Choosing N-representability conditions beyond P, Q and G: 8 electrons in 7 orbitals of the cation C=NC#[NH+] with its H5–C1–N2–C3 dihedral at 30°

The cation C₂H₃N₂⁺ (SMILES C=NC#[NH+], with its heavy atoms numbered from the left), turned about its C1–N2 bond so that the dihedral H5–C1–N2–C3 is 30° (from 0°). Bond lengths in Å: C1–N2 1.26; N2–C3 1.24; C3–N4 1.17. We keep 8 electrons in 7 localized RHF/cc-pVDZ orbitals, and freeze the other 20. Filled in the mean field: 1 = σ(C1–N2), 2 = π(C1–N2), 3 = π(C3–N4), 4 = π(N2–C3). Empty: 5 = π*(C1–N2), 6 = π*(C3–N4), 7 = σ*(C1–N2).

H = Σ h_pq E_pq + ½ Σ (pq|rs)(E_pq E_rs − δ_qr E_ps), where E_pq = a_p†a_q + b_p†b_q, and a and b annihilate up and down electrons. Our bounds are for this finite model, defined by these rounded integrals, with h_pq = h_qp, (pq|rs) = (qp|rs) = (rs|pq) and all others zero. Repulsion integrals under 8 were replaced by their mean field. All energies are in millihartree.
h11 = −4699, h22 = −3825, h33 = −2757, h44 = −3910, h55 = −3065, h66 = −2754, h77 = −3103, h13 = −18, h14 = −48, h15 = 10, h17 = 460, h23 = 1, h24 = 8, h25 = 446, h26 = 259, h34 = −55, h37 = −5, h46 = 32, h47 = 27, h56 = −132, h57 = 2, h67 = 19
(11|11) = 837, (11|22) = 573, (11|33) = 204, (11|44) = 539, (11|55) = 534, (11|66) = 295, (11|77) = 738, (22|22) = 534, (22|33) = 229, (22|44) = 502, (22|55) = 460, (22|66) = 327, (22|77) = 536, (33|33) = 593, (33|44) = 268, (33|55) = 189, (33|66) = 471, (33|77) = 195, (44|44) = 612, (44|55) = 396, (44|66) = 362, (44|77) = 501, (55|55) = 534, (55|66) = 252, (55|77) = 549, (66|66) = 537, (66|77) = 277, (77|77) = 715
(12|12) = 69, (14|14) = 46, (15|15) = 23, (16|16) = 10, (17|17) = 160, (24|24) = 25, (25|25) = 119, (26|26) = 42, (27|27) = 30, (34|34) = 11, (36|36) = 20, (45|45) = 12, (46|46) = 9, (47|47) = 25, (56|56) = 17, (57|57) = 44
(11|13) = 16, (11|17) = −65, (11|25) = −34, (11|26) = −96, (11|34) = −14, (11|37) = 8, (11|46) = −12, (11|47) = −13, (11|56) = 56, (22|17) = −74, (22|25) = −80, (22|26) = −71, (22|56) = 52, (33|17) = −24, (33|25) = −40, (33|26) = 46, (33|37) = −10, (33|56) = −30, (44|14) = 20, (44|17) = −119, (44|25) = −117, (44|26) = −56, (44|46) = −9, (44|56) = 51, (44|57) = 8, (55|13) = 9, (55|17) = 27, (55|25) = 39, (55|26) = −58, (55|37) = 8, (55|47) = −8, (55|56) = 33, (66|17) = −50, (66|25) = −70, (66|26) = 45, (66|34) = 14, (66|56) = −11, (77|13) = 14, (77|17) = −31, (77|25) = −9, (77|26) = −86, (77|34) = −12, (77|37) = 9, (77|46) = −11, (77|47) = −12, (77|56) = 52
(12|16) = −23, (12|24) = 9, (12|25) = 10, (12|27) = −13, (12|45) = −9, (12|57) = 45, (12|67) = 14, (14|47) = −26, (15|27) = 24, (15|57) = 10, (16|27) = 9, (16|57) = −14, (17|25) = 104, (17|26) = 27, (17|56) = −26, (24|45) = −15, (25|26) = 20, (25|56) = −25, (26|34) = 10, (26|56) = −22, (27|67) = −10, (57|67) = 8

How cheaply can we bound the energy E of the lowest singlet to within 0.2? The variational 2-RDM (two-electron reduced density matrix) lower bound, or bootstrap, is a semidefinite program. Its unknowns are the one- and two-body moments (expectation values), and it minimizes ⟨H⟩ under conditions that the true state meets. The moments that it finds, the minimizer, need not be those of any state. They can be taken real, and averaged over spin rotations. We start with the sum rules ⟨N⟩ = 8, ⟨E_pq N⟩ = 8⟨E_pq⟩ and ⟨S²⟩ = 0, and with ⟨O†O⟩ ≥ 0 for every O that removes two electrons (the P condition), adds two (Q) or moves one (G). At each step we try further conditions, going on to larger ones, up to a limit, if none gains much. We shortlist them by their results, and from that list keep the cheapest that meets the target, or else the cheapest that gains at least two thirds as much as the best.

For orbital 1, say, α1 = a1†a1, β1 = b1†b1, α1′ = 1 − α1, n1 = E11, m1 = 2 − n1, S1 is its spin, and z1, s1 and d1 project on zero, single and double occupation. A configuration lists the number of electrons in each orbital. The upper bound comes from a truncated configuration-interaction (CI) trial state, here multireference CISD (up to two electrons moved from 2222000 or 2022200), at −18890.984. Its main configurations, with their weights rounded down, are 2222000 96.8%, 2022200 1.6%, 1122101 0.69%, 2122100 0.34%, 0222002 0.25%, 2022020 0.04%. We build several such states with the help of full CI, which is affordable here, and pick one with a small error. Full CI also guides the search, by showing how much is left to gain. Numbers are computed in floating point unless they are called proved. Proved bounds are rounded outwards. Unproved energies and gains can be off by 1 in their last digit, as we round them so that they add up. Working uses the printed numbers, an expectation value given without working uses the unrounded moments, and a 0 may be a small number rounded.

Step 1. P, Q and G give −18893.932, which leaves a gap of 2.948. We show a few of the moments, rounded, in units of 10⁻⁴. We mostly pick ones that differ a lot from the trial state's, or that a test below depends on.
moment | meaning | trial state | minimizer
d7 | σ*(C1–N2) doubly occupied | 29 | 39
n6 | electrons in π*(C3–N4) | 25 | 71
S2·S7 | spin correlation of π(C1–N2) and σ*(C1–N2) | 17 | 24
S3·S5 | spin correlation of π(C3–N4) and π*(C1–N2) | 0 | −24
S5·S7 | spin correlation of π*(C1–N2) and σ*(C1–N2) | −26 | −34
E62² | a pair from π(C1–N2) to π*(C3–N4) | −430 | −897
E51E72 | electrons from σ(C1–N2) to π*(C1–N2) and from π(C1–N2) to σ*(C1–N2) | 222 | 93
Against the trial state, the minimizer changes the terms of H that move no electrons by +4.49. Among the others, it saves most on moving a pair from π(C1–N2) to π*(C3–N4) (−1.96), then two electrons from σ(C1–N2) and π(C1–N2) to π*(C1–N2) and σ*(C1–N2) (−1.96), then a pair from π(N2–C3) to σ*(C1–N2) (−0.82).
With K = n5 + n6 + n7 electrons excited, ⟨K(K − 1)⟩/⟨K⟩ would be 1 for double excitations alone. It is 0.96 in the trial state and 1.45 in the minimizer, whose excitations come in larger bunches.

To find the numbered tests, we scan thousands of simple inequalities at the minimizer, and pick a few that it breaks, favouring short ones with a large estimated gain. For contrast, we sometimes add one that it meets.

(1) The spin of σ*(C1–N2) can't pair fully with σ(C1–N2) and π*(C1–N2) at once. They have spin j ≤ 1, and its product with a spin ½ is at least −(j + 1)/2. So S7·(S1 + S5) ≥ −s7.
⟨s7 + S1·S7 + S5·S7⟩ = 61 + (−46) + (−34) = −19, which is impossible. The trial state gives 3.3. Mixing in 19/22.3 ≈ 85% of the trial state would repair it, so alone it can close at most that much of the gap.

(2) The spin of π(C1–N2) can couple to σ*(C1–N2) only while that holds one electron, and S2·S7 is −¾ in a singlet and ¼ in a triplet. So S2·S7 ≤ ¼ s7.
⟨¼ s7 − S2·S7⟩ = ¼(61) − 24 = −8.75, which is impossible. The trial state gives 1.9. So alone it can close at most 8.75/10.65 ≈ 82% of the gap.

Erdahl's T1 condition is ⟨O†O + OO†⟩ ≥ 0 for any sum O of products of three annihilators. The three-body terms cancel. T2 is like T1, but for products of a creator followed by two annihilators. T2′ extends T2 by letting each of its two squares add its own single annihilators, on any of the same orbitals, to O. Braces limit O to some orbitals. Three sets in braces give the orbitals for each of O's three factors. Doublet or quartet limits O to that spin. We can ask that a few orbitals have a positive reduced density matrix, with only the electron numbers and spins that the other orbitals can complete. Its higher moments are new unknowns, shared with any other condition on those orbitals.
A condition's cost is its number of Lagrange multipliers: one for an equation or inequality, and r(r + 1)/2 for each spin block with r rows, which makes 3724 for P, Q and G. Its least eigenvalue is that of its matrix at the current minimizer, in the moments' units, with a row for each distinct product of operators. Its gain is the rise in the bound when we add it and solve again. A density matrix has a row for each allowed state. Higher moments are chosen to make the least eigenvalue as large as possible, even where kept conditions share them.
To search for good orbitals for a type of condition, we estimate the gains of many choices, solve with up to three of the most promising, and list the best. Other candidates may just take the orbitals of a numbered test. In all we solve with 15 conditions, and list 8.
condition | cost | least eigenvalue | gain
(2) alone | 1 | – | 0.130
(1) alone | 1 | – | 0.235
density matrix of {2,7} | 15 | −4.5 | 0.133
T2′ on {2,7} | 81 | −14 | 0.091
T2 on {2,5,6}†{3}{5,6} | 99 | −17 | 0.332
density matrix of {1,5,7} | 105 | −0.76 | 0.475
doublet T2 on {2,5,6}†{3}{2,5,6} | 171 | −17 | 0.261
T1 on {1,2,5,7} | 220 | −14 | 0.741
We keep T1 on {1,2,5,7}, and the gap falls to 2.207.

Step 2.
moment | meaning | trial state | minimizer
m3 | holes in π(C3–N4) | 9 | 42
z1 | σ(C1–N2) empty | 27 | 33
m2m3 | holes in π(C1–N2) times holes in π(C3–N4) | 0 | 66
m3n7 | holes in π(C3–N4) times electrons in σ*(C1–N2) | 0 | 42
E62² | a pair from π(C1–N2) to π*(C3–N4) | −430 | −753
⟨K(K − 1)⟩/⟨K⟩ is 1.35, against 0.96 in the trial state.

(3) W = 8 S1·S7 + 5 S1·S2 vanishes unless σ(C1–N2) has an unpaired electron. If only orbital 7 has one too, W ≥ −6, and if only 2 has, W ≥ −15/4. If both have, W is 13/4 in the quartet and −27/4 or ¼ in the doublets. So W ≥ −(27/4) s1.
⟨(27/4) s1 + 8 S1·S7 + 5 S1·S2⟩ = (27/4)(70) + 8(−46) + 5(−28) = −35.5, which is impossible. The trial state gives 4.3.

(4) An odd number of electrons in σ(C1–N2), π(C3–N4), π(N2–C3) and σ*(C1–N2) leaves a net spin. With Y = m1 + m3 + m4 − n7 − 1 and T = S1 − S3 − S4 + S7, Y + 2Tz is odd, so its square is at least 1, and averaging over rotations gives 3Y² + 4T² ≥ 3.
⟨Y²⟩ = ⟨1 − m1 − m3 − m4 + 3 n7 + 2 z1 + 2 z3 + 2 z4 + 2 d7 + 2 m1m3 + 2 m1m4 − 2 m1n7 + 2 m3m4 − 2 m3n7 − 2 m4n7⟩ = 10000 − 136 − 42 − 20 + 3(140) + 2(33) + 2(12) + 2(9) + 2(36) + 2(21) + 2(11) − 2(197) + 2(11) − 2(42) − 2(31) = 9948
⟨T²⟩ = ⟨¾ s1 + ¾ s3 + ¾ s4 + ¾ s7 − 2 S1·S3 − 2 S1·S4 + 2 S1·S7 + 2 S3·S4 − 2 S3·S7 − 2 S4·S7⟩ = ¾(70) + ¾(18) + ¾(3) + ¾(69) − 2(3) − 2(1) + 2(−46) + 2(−2) − 2(6) − 2(−1) = 6
⟨3Y² + 4T² − 3⟩ = 3(9948) + 4(6) − 30000 = −132, which is impossible. The trial state gives 132. So alone it can close at most 132/264 ≈ 50% of the gap.

We solve with 16 conditions, and list 8.
condition | cost | least eigenvalue | gain
(4) alone | 1 | – | 0.045
T1 on {2,5,6} | 37 | −11 | 0.171
density matrix of {1,5,7} | 105 | −0.22 | 0.158
(3) for every choice of orbitals | 210 | – | 0.147
density matrices of {1,2,7}, {2,3,6} and {3,5,6} | 315 | −1.2 | 0.662
T2′ on {2,5,6}†{3}{2,5,6} | 396 | −14 | 0.480
T2′ on {2,3,6} | 606 | −9.6 | 0.282
T1 on {1,2,5}{5,6,7}{1,2,5,6} | 616 | −15 | 0.509
We keep the density matrices of {1,2,7}, {2,3,6} and {3,5,6}, and the gap falls to 1.545.

Step 3.
moment | meaning | trial state | minimizer
m4 | holes in π(N2–C3) | 5 | 20
m1n7 | holes in σ(C1–N2) times electrons in σ*(C1–N2) | 180 | 196
n6n7 | electrons in π*(C3–N4) times electrons in σ*(C1–N2) | 3 | 53
E52² | a pair from π(C1–N2) to π*(C1–N2) | −2515 | −2572
E71² | a pair from σ(C1–N2) to σ*(C1–N2) | −1019 | −1053
⟨K(K − 1)⟩/⟨K⟩ is 1.20, against 0.96 in the trial state.

(5) This tests the amplitude for moving a pair from π*(C3–N4) to σ*(C1–N2) with the T2 operators u = b6†a1a7, v = b6†a2a5, w = b6†a2a6 and x = b7†a1a6, writing (u,v) for ⟨u†v + vu†⟩.
(u,u) = ⟨α1β6′α7 + α1′β6α7′⟩ = ⟨½ n7 + ¼ m1n6 − ¼ m1n7 − ¼ n6n7 + ⅓ S1·S6 + ⅓ S1·S7 + ⅓ S6·S7⟩ = ½(140) + ¼(33) − ¼(196) − ¼(53) + ⅓(3) + ⅓(−46) + ⅓(−2) = 1
(v,v) = ⟨α2α5β6′ + α2′α5′β6⟩ = ⟨½ n5 − ¼ m2n5 + ¼ m2n6 − ¼ n5n6 + ⅓ S2·S5 + ⅓ S2·S6 + ⅓ S5·S6⟩ = ½(468) − ¼(806) + ¼(55) − ¼(19) + ⅓(−68) + ⅓(−2) + ⅓(−4) ≈ 16.8
(w,w) = ⟨α2α6β6′ + α2′α6′β6⟩ = ⟨½ n6 − d6 + ⅔ S2·S6⟩ = ½(42) − 18 + ⅔(−2) ≈ 1.7
(x,x) = ⟨α1α6β7′ + α1′α6′β7⟩ = ⟨½ n6 − ¼ m1n6 + ¼ m1n7 − ¼ n6n7 + ⅓ S1·S6 + ⅓ S1·S7 + ⅓ S6·S7⟩ = ½(42) − ¼(33) + ¼(196) − ¼(53) + ⅓(3) + ⅓(−46) + ⅓(−2) = 33.5
(u,v) = ⟨a1†a7†a5a2⟩ = ⟨⅙ E12E75 − ⅙ E72E15⟩ = ⅙(−36) − ⅙(−7) ≈ −4.8
(u,w) = ⟨a1†a7†a6a2⟩ = ⟨⅙ E12E76 − ⅙ E72E16⟩ = ⅙(−15) − ⅙(−4) ≈ −1.8
(u,x) = ⟨−a7†b7†b6a6⟩ = ⟨−½ E76²⟩ = −½(21) = −10.5
(v,w) = ⟨a6†a5 − a6†a5α2′ − a6†a5β6⟩ = ⟨½ E65 − ½ E65n6 − ⅙ E65m2 − ⅙ E62E25⟩ = ½(28) − ½(3) − ⅙(65) − ⅙(37) = −4.5
(v,x) = 0
(w,x) = ⟨−a2†b7†b6a1⟩ = ⟨−⅓ E21E76 − ⅙ E71E26⟩ = −⅓(−33) − ⅙(41) ≈ 4.2
For O = 5u + 2v + 2w + x, (O,O) = 25(1) + 4(16.8) + 4(1.7) + 33.5 + 20(−4.8) + 20(−1.8) + 10(−10.5) + 8(−4.5) + 4(0) + 4(4.2) ≈ −124, which is impossible. The trial state gives 105.

(6) An orbital that is empty or doubly occupied acts as a spin ½ (Anderson's pseudospin), which adding a pair flips. W = ¼[(n6 − 1)(n7 − 1) + (E67² + E76²)] is a product of the pseudospins of π*(C3–N4) and σ*(C1–N2). It is ¼ or −¾ if neither is singly occupied, and otherwise 0. So W ≤ ¼(1 − s7).
⟨¼(1 − s7) − W⟩ = ⟨¼ n6 + ½ d7 − ¼ n6n7 − ½ E76²⟩ = ¼(42) + ½(33) − ¼(53) − ½(21) = 3.25, so it holds. The trial state gives 15.3.

Occupation probabilities are only the diagonal of a density matrix: each pattern of up and down electrons on the orbitals gets a nonnegative probability.
We solve with 24 conditions, and list 10.
condition | cost | least eigenvalue | gain
occupation probabilities of {1,6,7} | 36 | −0.02 | 0.017
T1 on {2,7}{1,5,6}{1,5,6} | 192 | −5.5 | 0.110
T1 on {1,4,5,7} | 220 | −2.8 | 0.098
T2 on {6,7}†{1,2}{5,6,7} | 378 | −5.0 | 0.086
T2′ on {1,6,7} | 606 | −7.3 | 0.067
T1 on {1,2,5}{5,6,7}{1,2,5,6} | 616 | −8.5 | 0.268
doublet T2 on {5,6,7}†{6,7}{1,2,5} | 666 | −5.4 | 0.077
T1 on {1,2,5,6,7} | 875 | −9.5 | 0.351
T2′ on {2,4,5,6}†{1,7}{2,5} | 1126 | −5.1 | 0.182
T1 on {1,2,5}{1,5,6}{1,2,4,6,7} | 1312 | −7.8 | 0.344
We keep T1 on {1,2,5}{5,6,7}{1,2,5,6}, and the gap falls to 1.277.

Step 4. The unit is now 10⁻⁵.
moment | meaning | trial state | minimizer
m4 | holes in π(N2–C3) | 49 | 189
z4 | π(N2–C3) empty | 22 | 77
m3n6 | holes in π(C3–N4) times electrons in π*(C3–N4) | 178 | 367
n6n7 | electrons in π*(C3–N4) times electrons in σ*(C1–N2) | 26 | 378
E71E52 | electrons from σ(C1–N2) to σ*(C1–N2) and from π(C1–N2) to π*(C1–N2) | −15207 | −15588
Against the trial state, the minimizer changes the terms of H that move no electrons by +2.80. Among the others, it saves most on moving two electrons from σ(C1–N2) and π(C1–N2) to π*(C1–N2) and σ*(C1–N2) (−0.75), then a pair from π(C1–N2) to π*(C1–N2) (−0.62), then a pair from π(N2–C3) to σ*(C1–N2) (−0.41).
⟨K(K − 1)⟩/⟨K⟩ is 1.13, against 0.96 in the trial state.

(7) An odd number of electrons in π(C3–N4), π*(C1–N2) and π*(C3–N4) leaves a net spin. With Y = m3 − n5 − n6 + 1 and T = S3 + 2 S4 + S5 + S6, Y + 2Tz is odd, so 3Y² + 4T² ≥ 3.
⟨Y²⟩ = ⟨1 + 3 m3 − n5 − n6 + 2 z3 + 2 d5 + 2 d6 − 2 m3n5 − 2 m3n6 + 2 n5n6⟩ = 100000 + 3(207) − 4686 − 352 + 2(80) + 2(1780) + 2(149) − 2(111) − 2(367) + 2(121) = 98887
⟨T²⟩ = ⟨¾ s3 + 3 s4 + ¾ s5 + ¾ s6 + 4 S3·S4 + 2 S3·S5 + 2 S3·S6 + 4 S4·S5 + 4 S4·S6 + 2 S5·S6⟩ = ¾(47) + 3(34) + ¾(1125) + ¾(53) + 4(−18) + 2(−12) + 2(1) + 4(−21) + 4(2) + 2(−31) ≈ 789
⟨3Y² + 4T² − 3⟩ = 3(98887) + 4(789) − 300000 = −183, which is impossible. The trial state gives 50. So alone it can close at most 183/233 ≈ 79% of the gap.

We solve with 26 conditions, and list 12.
condition | cost | least eigenvalue | gain
(7) alone | 1 | – | 0.003
occupation probabilities of {1,6,7} | 36 | −0.16 | 0.011
T2 on {2,5,6}†{1,7}{2,5} | 378 | −31 | 0.093
density matrices of {1,3,4}, {1,4,7}, {1,6,7} and {2,5,6} | 420 | −4.4 | 0.156
T2′ on {1,6,7} | 606 | −36 | 0.031
density matrix of {1,2,5,7} | 902 | −1.6 | 0.194
density matrix of {3,4,5,6} | 902 | −0.73 | 0.057
T2′ on {2,5,6}†{1,7}{2,5,6} | 1252 | −50 | 0.163
T1 on {5,7}{1,4,7}{1,2,3,4,5,6} | 1516 | −42 | 0.197
T1 on {1,2,4,5,6,7} | 2695 | −52 | 0.363
quartet T2 on {1,2,4,5,7}†{1,3,5,6,7}{2,3,5,6,7} | 2850 | −40 | 0.267
T2 on {2,5,6,7}†{1,5,7}{2,5,6,7} | 3906 | −46 | 0.236
We keep T1 on {1,2,4,5,6,7}, and the gap falls to 0.914.

Step 5. The unit is now 10⁻⁴.
moment | meaning | trial state | minimizer
d6 | π*(C3–N4) doubly occupied | 10 | 14
m3 | holes in π(C3–N4) | 9 | 20
n6n7 | electrons in π*(C3–N4) times electrons in σ*(C1–N2) | 3 | 24
S5·S6 | spin correlation of π*(C1–N2) and π*(C3–N4) | −1 | −3
E71E52 | electrons from σ(C1–N2) to σ*(C1–N2) and from π(C1–N2) to π*(C1–N2) | −1521 | −1548

(8) This tests the amplitude for moving an electron from π(C1–N2) to π*(C1–N2) with the T2 operators u = b6†a5a6, v = b4†a4a6, w = b5†a5a6 and x = b5†a2a6.
(u,u) = ⟨α5α6β6′ + α5′α6′β6⟩ = ⟨½ n6 − d6 + ⅔ S5·S6⟩ = ½(33) − 14 + ⅔(−3) = 0.5
(v,v) = ⟨α4β4′α6 + α4′β4α6′⟩ = ⟨½ m4 − z4 + ⅔ S4·S6⟩ = ½(13) − 5 + ⅔(0) = 1.5
(w,w) = ⟨α5β5′α6 + α5′β5α6′⟩ = ⟨½ n5 − d5 + ⅔ S5·S6⟩ = ½(460) − 174 + ⅔(−3) = 54
(x,x) = ⟨α2β5′α6 + α2′β5α6′⟩ = ⟨½ n6 + ¼ m2n5 − ¼ m2n6 − ¼ n5n6 + ⅓ S2·S5 + ⅓ S2·S6 + ⅓ S5·S6⟩ = ½(33) + ¼(790) − ¼(39) − ¼(11) + ⅓(−69) + ⅓(−2) + ⅓(−3) ≈ 177
(u,v) = ⟨−a4†b6†b4a5⟩ = ⟨⅙ E65m4 − ⅓ E64E45⟩ = ⅙(−2) − ⅓(−2) ≈ 0.3
(u,w) = ⟨b6†b5 − b6†b5α5 − b6†b5α6⟩ = ⟨½ E65 − ½ E65n6 − ½ n5E65⟩ = ½(30) − ½(3) − ½(21) = 3
(u,x) = ⟨−a5†b5†b6a2⟩ = ⟨−½ E52E56⟩ = −½(19) = −9.5
(v,w) = ⟨−a4†b5†b4a5⟩ = ⟨⅔ S4·S5⟩ = ⅔(−2) ≈ −1.3
(v,x) = ⟨−a4†b5†b4a2⟩ = ⟨⅙ E52m4 − ⅓ E54E42⟩ = ⅙(−6) − ⅓(−3) = 0
(w,x) = ⟨−a5†a2β5 + a5†a2α6⟩ = ⟨−½ E52n5 + ⅙ E52n6 − ⅙ E62E56⟩ = −½(−127) + ⅙(−1) − ⅙(4) ≈ 63
For O = 10u − 2v − 2w + x, (O,O) = 100(0.5) + 4(1.5) + 4(54) + 177 − 40(0.3) − 40(3) + 20(−9.5) + 8(−1.3) − 4(0) − 4(63) ≈ −135, which is impossible. The trial state gives 26.6.

We solve with 14 conditions, and list 9.
condition | cost | least eigenvalue | gain
T2 on {2,5,6}†{2,5}{1,6,7} | 837 | −1.3 | 0.040
density matrix of {2,5,6,7} | 902 | −0.07 | 0.196
T2 on {2,4,5,6} | 2380 | −1.6 | 0.029
doublet T2 on {1,2,5,6,7}†{1,2,7}{5,6,7} | 3655 | −3.5 | 0.068
T2′ on {2,6,7}†{1,2,5,6,7}{1,2,5,6,7} | 4120 | −4.2 | 0.094
all of T1 | 6958 | −4.2 | 0.228
T2′ on {1,2,5,6,7}†{1,5,6}{1,2,5,6,7} | 7705 | −5.3 | 0.329
doublet T2 on {1,2,3,4,5,6,7}†{2,6,7}{1,2,5,7} | 9870 | −3.9 | 0.164
T2 on {1,2,5,6,7}†{1,2,5}{2,3,5,6,7} | 10345 | −4.3 | 0.199
We keep all of T1, and the gap falls to 0.686.

Step 6. The unit is now 10⁻⁵.
moment | meaning | trial state | minimizer
m4 | holes in π(N2–C3) | 49 | 106
z4 | π(N2–C3) empty | 22 | 45
n6n7 | electrons in π*(C3–N4) times electrons in σ*(C1–N2) | 26 | 137
S2·S4 | spin correlation of π(C1–N2) and π(N2–C3) | −1 | 9
E71E52 | electrons from σ(C1–N2) to σ*(C1–N2) and from π(C1–N2) to π*(C1–N2) | −15207 | −15487

(9) The spin of π(C1–N2) can couple to π(N2–C3) only while that holds one electron. So S2·S4 ≤ ¼ s4.
⟨¼ s4 − S2·S4⟩ = ¼(15) − 9 = −5.25, which is impossible. The trial state gives 2.1.

We solve with 8 conditions, and list 6.
condition | cost | least eigenvalue | gain
density matrix of {2,4} | 15 | −3.0 | 0.004
occupation probabilities of {2,3,4} | 36 | −0.09 | 0.001
T2′ on {1,2,5,6,7}†{1,5,6}{1,2,5,6,7} | 7705 | −41 | 0.241
T2 on {1,2,4,5,6,7}†{1,2,5,6}{1,2,4,5,6,7} | 22098 | −37 | 0.234
T2′ on {1,2,4,5,6,7}†{2,5,6,7}{1,2,4,5,6,7} | 24480 | −85 | 0.417
doublet T2 on {1,2,3,4,5,6,7}†{1,2,5,6}{1,2,4,5,6,7} | 25200 | −38 | 0.248
We keep T2′ on {1,2,4,5,6,7}†{2,5,6,7}{1,2,4,5,6,7}, and the gap falls to 0.269.

Step 7.
moment | meaning | trial state | minimizer
m3 | holes in π(C3–N4) | 92 | 128
n6 | electrons in π*(C3–N4) | 250 | 295
m4n6 | holes in π(N2–C3) times electrons in π*(C3–N4) | 16 | 68
E74² | a pair from π(N2–C3) to σ*(C1–N2) | −1996 | −2466
E71E52 | electrons from σ(C1–N2) to σ*(C1–N2) and from π(C1–N2) to π*(C1–N2) | −15207 | −15302
Against the trial state, the minimizer changes the terms of H that move no electrons by +0.673. Among the others, it saves most on moving two electrons from σ(C1–N2) and π(C1–N2) to π*(C1–N2) and σ*(C1–N2) (−0.189), then a pair from π(N2–C3) to σ*(C1–N2) (−0.118), then a pair from σ(C1–N2) to σ*(C1–N2) (−0.102).

We solve with 5 conditions, and list 3.
condition | cost | least eigenvalue | gain
occupation probabilities of {1,3,4} | 36 | 0.01 | 0.000
T2 on {1,2,3,4,5,7}†{1,2,3,4,7}{1,2,4,5,7} | 25005 | −5.0 | 0.006
T2 on {1,2,3,4,5,6,7}†{1,2,4,7}{1,2,3,4,5,6,7} | 47341 | −7.1 | 0.098
We keep T2 on {1,2,3,4,5,6,7}†{1,2,4,7}{1,2,3,4,5,6,7}, and the gap falls to 0.171.

These seven additions cost 82625, and meet the target. Leaving out each addition in turn would lose 0.000, 0.009, 0.000, 0.000, 0.017, 0.109 and 0.098. So all of T1, the costliest that the target can spare, could now be dropped, which would save 6958 and leave a gap of 0.188. For comparison, P, Q and G would leave 0.755 with all of T1 at a cost of 6958, or 0.109 with all of T2′ at a cost of 74781.

For the conditions that we kept, the Lagrange multipliers write H as a constant plus terms with nonnegative expectation values (a sum-of-squares certificate, too long to print). Rounding them and the trial state, checking in exact arithmetic and rounding the result outwards proves −18891.155 ≤ E ≤ −18890.983.
Evaluating the certificate in the trial state shows where the remaining gap is, rounded so as to add up: 0.004 in P, 0.012 in Q, 0.028 in G, 0.004 in the density matrices of {1,2,7}, {2,3,6} and {3,5,6}, 0.018 in all of T1, 0.057 in T2′ on {1,2,4,5,6,7}†{2,5,6,7}{1,2,4,5,6,7} and 0.048 in T2 on {1,2,3,4,5,6,7}†{1,2,4,7}{1,2,3,4,5,6,7}. The other conditions have under 0.001 each. Full CI gives −18891.054, so 0.070 of the gap is the trial state's own error.